Casimir bounds for Fe₁₃ as a ring of 13

All 13 sites are Fe³⁺ (s = 5/2). H = Σ J Sᵢ·Sⱼ over 13 bonds (model values, cm⁻¹):
J = 20 on 1–2, 1–13, 2–3, 3–4, 4–5, 5–6, 6–7, 7–8, 8–9, 9–10, 10–11, 11–12, 12–13
Bound E₀, the lowest of its 1.3×10¹⁰ energies, by splitting H into solvable pieces.

Bounds, including those in the coupled state's steps, are rounded outwards (lower ones down, upper ones up). Gaps, the slack and its shares come from the printed numbers.

If H is a sum of pieces, E₀ is at least the sum of their lowest eigenvalues. S(A) sums the spins on the sites A, so S(A)² = Σ s(s+1) + 2Σ Sᵢ·Sⱼ. Two such spins of sizes a and b, coupled to c (written a ⊗ b → c), have S(A)·S(B) = [c(c+1) − a(a+1) − b(b+1)]/2. Images are under the 26 symmetries generated by (2 13)(3 12)(4 11)(5 10)(6 9)(7 8) and (1 2 3 4 5 6 7 8 9 10 11 12 13).

Minimizing each bond, E₀ ≥ −13×20×(5/2)×(5/2 + 1) = −2275. That would need S₁·S(2,13) = −2×8.75 = −17.5, below its minimum −15.

A star is a site with some of its neighbours. A linear program shares the couplings among stars:
  10 S₁·S(2,13) ≥ −10×(5/2)×(5 + 1) = −150 [13 images]
Pairs in several pieces get their full J: 2×10 = 20 on 1–2 (and pairs equivalent by symmetry). So E₀ ≥ −13×150 = −1950.

Any state's mean energy bounds E₀ from above. A collinear state with 2, 4, 6, 8, 10, 12 down frustrates 1–13 and gives −12×125 + 125 = −1375. In a coupled state Sᵢ acts as gᵢS(A) (projection theorem), with g = 1 at first. Joining A to B adds the energy K times the product S(A)·S(B), where K = Σ J gᵢgⱼ over the bonds between them:
  Align S(3,5) to 5: g = 1/2.
  Align S(8,10) to 5: g = 1/2.
  Align S(11,13) to 5: g = 1/2.
  S(11,13) with S₁₂, 5 ⊗ 5/2 → 5/2: product (8.75 − 30 − 8.75)/2 = −15, K = 2×20×(1/2) = 20, energy −300; g scales by (30 − 15)/8.75 = 12/7 and −5/7.
  S₂ with S(11,12,13), 5/2 ⊗ 5/2 → 5: product (30 − 8.75 − 8.75)/2 = 6.25, K = 0, energy 0; g scales by 1/2 and 1/2.
  S₁ with S(2,11,12,13), 5/2 ⊗ 5 → 5/2: product (8.75 − 8.75 − 30)/2 = −15, K = 20×(1/2) + 20×(3/7) = 130/7, energy −1950/7; g scales by (8.75 − 15)/8.75 = −5/7 and 12/7.
  S(8,10) with S₉, 5 ⊗ 5/2 → 5/2: product (8.75 − 30 − 8.75)/2 = −15, K = 2×20×(1/2) = 20, energy −300; g scales by (30 − 15)/8.75 = 12/7 and −5/7.
  S₆ with S(8,9,10), 5/2 ⊗ 5/2 → 5: product (30 − 8.75 − 8.75)/2 = 6.25, K = 0, energy 0; g scales by 1/2 and 1/2.
  S(6,8,9,10) with S₇, 5 ⊗ 5/2 → 5/2: product (8.75 − 30 − 8.75)/2 = −15, K = 20×(1/2) + 20×(3/7) = 130/7, energy −1950/7; g scales by (30 − 15)/8.75 = 12/7 and −5/7.
  S(1,2,11,12,13) with S(6…10), 5/2 ⊗ 5/2 → 3: product (12 − 8.75 − 8.75)/2 = −2.75, K = 20×(36/49)×(36/49) > 10.795, energy < −29.68; g scales by 1/2 and 1/2.
  S(3,5) with S₄, 5 ⊗ 5/2 → 5/2: product (8.75 − 30 − 8.75)/2 = −15, K = 2×20×(1/2) = 20, energy −300; g scales by (30 − 15)/8.75 = 12/7 and −5/7.
  S(1,2,6…13) with S(3,4,5), 3 ⊗ 5/2 → 1/2: product (0.75 − 12 − 8.75)/2 = −10, K = 2×20×(3/7)×(6/7) = 720/49, energy −7200/49.
So E₀ ≤ −3×300 − 2×1950/7 − 29.68 − 7200/49 < −1633.7, with S = 1/2.

method | certified E₀ | relative gap to −1839.0
13 bonds | ≥ −2275.0 | 24%
+ 13 stars | ≥ −1950.0 | 6.0%
+ mixtures of S(A)², S(B)², S(A)·S(B) on pairs, ≤ 6 connected sites, stars or bicliques (<0.1 s) | ≥ −1950.0 | 6.0%
SDP, ⟨O†O⟩ ≥ 0 for O linear in the spins (6 moments, <0.1 s) | ≥ −2208.9 | 20%
SDP, O quadratic (153 moments, 0.3 s) | ≥ −1854.2 | 0.83%
collinear | ≤ −1375.0 | 25%
coupled | ≤ −1633.7 | 11%
matrix-product state (80 multiplets kept, S = 1/2, 3 s) | ≤ −1839.0 | 0

Uncertified ⟨Sᵢ·Sⱼ⟩, averaged over images, in the matrix-product state (coupled state in brackets): −7.07 (−6.28) on 1–2. The last split's slack, −1839 + 1950 = 111, divides among its pieces by how far their means in that state (from unrounded correlations) exceed their minima:
piece | mean | minimum | share with images
10 S₁·S(2,13) | −141.47 | −150 | 100%